Glauber dynamics of the Ising antiferromagnet in a field on the dice lattice

Every site of the dice lattice (each hub site has 6 neighbours; each rim site has 3 neighbours) has a spin + or −. A configuration's weight has a factor 2/3 per bond with equal spins and 3 per +. At rate 1 each site is redrawn given the rest. Bound the generator's least nonzero decay rate Δ, for all large periodic systems whose sides are multiples of 6 cells.

All bounds and ranges are rounded outwards (lower limits down, upper ones up). The percentage width comes from the printed bounds.

Dobrushin's bound. A one-site difference between two coupled copies heals at rate 1. It spreads to a neighbour no faster than its influence, the total variation by which it changes that neighbour's law. So Δ ≥ 1 − Σ influence. Throughout, outside neighbours are treated as independent, even if shared or adjacent, which only adds cases. A site's law, as one neighbour (the partner) changes, with one row for each value of its odds:
other neighbours | odds +:− without the partner | P(+) if the partner is +, − | influence (decimals rounded up)
hub site:
+++++ | 32:81 | 64/307, 16/43 | 0.1637
++++− | 8:9 | 16/43, 4/7 | 60/301
+++−− | 2:1 | 4/7, 3/4 | 5/28
++−−− | 9:2 | 3/4, 27/31 | 15/124
+−−−− | 81:8 | 27/31, 243/259 | 540/8029
−−−−− | 729:32 | 243/259, 2187/2251 | 0.0334
rim site:
++ | 4:3 | 8/17, 2/3 | 10/51
+− | 3:1 | 2/3, 9/11 | 5/33
−− | 27:4 | 9/11, 81/89 | 90/979
Here weighting hub and rim sites 7:5 multiplies each term by the neighbour's weight over the site's, and 1 − max((30/7)·10/51, (21/5)·60/301) gives Δ ≥ 19/119.

Pairs. Minus the generator is a sum H of projectors hₓ = 1 − (conditional average over site x), which commute unless adjacent, so H² ≥ H + Σ{h,h′} over bonds. Also {h,h′} ≥ −c(th + h′/t) for any t > 0, with c the two sites' maximal correlation given the rest. The largest distinct values:
their odds without each other | joint weights | c²
32:81, 4:3 | [[128,144], [486,243]] | 38880²/(272·729·614·387) = 0.0321
32:81, 3:1 | [[64,32], [243,54]] | 4320²/(96·297·307·86) = 0.0248
8:9, 4:3 | [[32,36], [54,27]] | 1080²/(68·81·86·63) = 0.0391
8:9, 3:1 | [[16,8], [27,6]] | 120²/(24·33·43·14) = 0.0302
2:1, 4:3 | [[8,9], [6,3]] | 30²/(17·9·14·12) = 25/714
2:1, 3:1 | [[12,6], [9,2]] | 30²/(18·11·21·8) = 25/924
So c ≤ 0.1978. Then weighting hub and rim sites 17:12 multiplies each term by the neighbour's weight over the site's, and 1 − max((72/17)·0.1978, (17/4)·0.1978) gives Δ ≥ 0.159.

The coefficient of h may depend on the other sites, which h leaves alone. An exact check shows {h,h′} + ah + a′h′ ≥ 0 with these a, listed by the site's odds without its partner, for partner +, −:
hub site: 32:81 → 0.121, 0.081; 8:9 → 0.128, 0.137; 2:1 → 0.112, 0.168; 9:2 → 0.073, 0.161; 81:8 → 0.039, 0.141; 729:32 → 0.016, 0.121
rim site: 4:3 → 0.241, 0.353; 3:1 → 0.184, 0.301; 27:4 → 0.119, 0.241
Over its bonds, a site's a add up, for example, to 6·0.121 = 0.726 amid ++++++ (hub); 0.081 + 5·0.128 = 0.721 amid +++++− (hub); 2·0.137 + 4·0.112 = 0.722 amid ++++−− (hub); 3·0.168 + 3·0.073 = 0.723 amid +++−−− (hub); 3·0.241 = 0.723 amid +++ (rim); 0.353 + 2·0.184 = 0.721 amid ++− (rim); 2·0.301 + 0.119 = 0.721 amid +−− (rim). The largest possible sum is 0.726, so Δ ≥ 0.274.

Clusters. A semidefinite program shares the products in H² among the bonds and the connected sets of k sites, so that each set's Σb{h,h′} + Σah is ≥ 0 for every boundary. Then Δ ≥ 1 − Σa, summed over the sets that contain a site.
k | shapes | boundary cases | Δ ≥ (each a constant) | Δ ≥ (each a depends on the neighbours) | unknowns in the latter | seconds
2 | 1 | 18 | 0.161 | 0.279 | 18 | 0.03
3 | 2 | 90 | 0.215 | 0.295 | 61 | 0.2
4 | 4 | 339 | 0.278 | 0.307 | 136 | 3
Without the positive products of non-neighbours, k = 4 gives 0.293.

Upper bound. Δ ≤ ⟨H²⟩/⟨H⟩ for any test function. Take Σεₓuₓ, with u = 1, −1 on +, − and ε alternating in sign, of size 4:3 on hub and rim sites. With dₓ = hₓuₓ, the ratio is 1 + 2Σ_bonds Re(ε*ε′)⟨dd′⟩/Σ_sites |ε|²⟨d²⟩. Each average lies between its extremes over all boundary conditions of a surrounding patch:
patch | ⟨d²⟩ hub | ⟨d²⟩ rim | ⟨dd′⟩ | Δ ≤
9 sites (0.02 s) | 0.722 to 0.85 | 0.573 to 0.932 | 0.099 to 0.161 | 0.531
14 sites (0.03 s) | 0.746 to 0.835 | 0.607 to 0.853 | 0.102 to 0.154 | 0.489
20 sites (0.5 s) | 0.778 to 0.832 | 0.65 to 0.795 | 0.11 to 0.131 | 0.427
Per cell, the last is 1 + (−144·0.11)/(16·0.832 + 18·0.795). So 0.307 ≤ Δ ≤ 0.427, a width of 28% of the upper bound.